Lower bounds from spin-reflection positivity for an acyclic C₁₀H₁₂ non-Kekulé diradical in the Hubbard model

The molecule is C₁₀H₁₂, with the SMILES [CH2]C(=C)C=CC([CH2])=CC=C. Its 10 carbons, numbered in that order, have one π orbital each, and the nine bonds are 1–2–3, 4–5–6–7, 8–9–10, 2–4 and 6–8. The Hamiltonian is H = −t Σ hᵢⱼ + U Σ nᵢ↑nᵢ↓, where hᵢⱼ = Σσ (c†ᵢσ cⱼσ + h.c.) hops along a bond. Here t = 1 and U = 1.5, so energies are in units of t.

E(M) is the lowest energy of this finite lattice model with 10 π electrons and Sᶻ = M, that is, with total spin at least M. We certify these energies and the spin gap.

Bounds are rounded outwards (lower ones down, upper ones up), unless marked ≈. Differences and percentages come from the printed numbers, and errors marked < are rounded up.

Atoms 1, 3, 4, 6 and 9 form one sublattice, against five in the other, and we start from half the difference, M = 0. Exchange particles and holes for the down spins, with a sign on one sublattice. A state becomes a 252×252 matrix W, indexed by the occupations a of five up electrons and b of five down holes. H acts as L(W) = TW + WT + D∘W, where T is the spinless hopping, ∘ multiplies entries, and D(a, b) = 7.5 − 1.5a·b. The cross term is minus a Gram matrix.

Replacing a Hermitian W by |W| can't raise that term and changes no other, so some lowest state has W₀ ⪰ 0 (Lieb). If W ≻ 0 and L(W) ⪰ eW, then E(0) tr(W₀W) = tr(W₀L(W)) ≥ e tr(W₀W). This matrix form of Barta's bound needs only 252×252 factorizations for 63,504 amplitudes. The Hückel levels are ±2.053, ±1.732, ±1.209, ±0.570 and 0 (twice). W = 1 has L(W) = 2T, so the lowest five give e ≈ 2×(−5.564) = −11.128. The best determinant found gives −7.81336 and a converged Lanczos vector −8.16484. Errors below are measured from the latter, as shares of the correlation energy between the two, 0.35148.

The matrix exp(−βT) is a projected spin-density-wave state, and multiplying its entries by exp(−gD), a Gutzwiller factor, keeps it positive. With tr W² = 1 and δ = 10⁻⁷ added to the diagonal, the largest e and the Rayleigh quotient bracket E(0) (a dash is below −100):

β | g = 0 | g = 0.05 | g = 0.1 | g = 0.2 | g = 0.3
0.3 | [−9.5, −4.8] | [−9.6, −4.5] | [−9.6, −4.3] | [−9.8, −3.8] | [−9.9, −3.4]
0.5 | [−8.87, −6.5] | [−8.96, −6.3] | [−9.05, −6.1] | [−9.3, −5.6] | [−9.4, −5.0]
0.7 | [−10.2, −7.33] | [−8.64, −7.23] | [−8.71, −7.0] | [−8.89, −6.7] | [−9.07, −6.2]
1.5 | [–, −7.87] | [−36, −7.97] | [−15.1, −8.02] | [−8.38, −7.99] | [−8.54, −7.79]
3 | [–, −7.77] | [−52, −7.93] | [−25, −8.04] | [−15.4, −8.121] | [−13.4, −8.02]
10 | [–, −7.69] | [−86, −7.85] | [−58, −7.97] | [−38, −8.080] | [−29, −8.00]

The best lower bound here, at β = 1.5 and g = 0.2, errs by 61%, and the best upper bound, at β = 3 and g = 0.2, by 12%. The latter state's own lower bound is worse than that of W = 1. Lanczos vectors grown from W = 1 needn't be positive, so δ is tuned for their lower bounds.

steps | least eigenvalue of W | δ | E(0) ≥ | error | E(0) ≤ | error
4 | −0.03 | 0.1 | −9.22 | 300% | −6.939 | 349%
8 | −0.008 | 0.03 | −8.59 | 121% | −8.081 | 24%
12 | −0.002 | 0.03 | −8.65 | 138% | −8.1576 | 2.1%
16 | −4×10⁻⁴ | 0.003 | −8.34 | 50% | −8.16439 | 0.13%
24 | 10⁻⁶ | 10⁻⁴ | −8.1687 | 1.1% | −8.16484 | <0.003%

After 68 Lanczos steps, W's eigenvalues begin 0.666, 0.666, 0.138, 0.138 and 0.109. With δ = 10⁻⁷ it proves −8.16485 ≤ E(0) ≤ −8.16484, in 0.5 s. Other sectors go the same way.

M | size of W | free electrons | E(M) ≥ | E(M) ≤ | E(M) − E(M − 1)
0 | 252 | −11.128 | −8.1649 | −8.1648 | –
1 | 210 | −11.128 | −8.1511 | −8.1510 | [0.0137, 0.0139]
2 | 120 | −9.988 | −7.3906 | −7.3905 | [0.7604, 0.7606]
3 | 45 | −7.570 | −5.6005 | −5.6004 | [1.7900, 1.7902]
4 | 10 | −4.106 | −2.9808 | −2.9807 | [2.6196, 2.6198]
5 | 1 | 0.000 | 0.0000 | 0.0000 | [2.9807, 2.9808]

So the ground state is a singlet, and the lowest state of higher spin is 0.0137 to 0.0139 above it, against 0.000 for free electrons.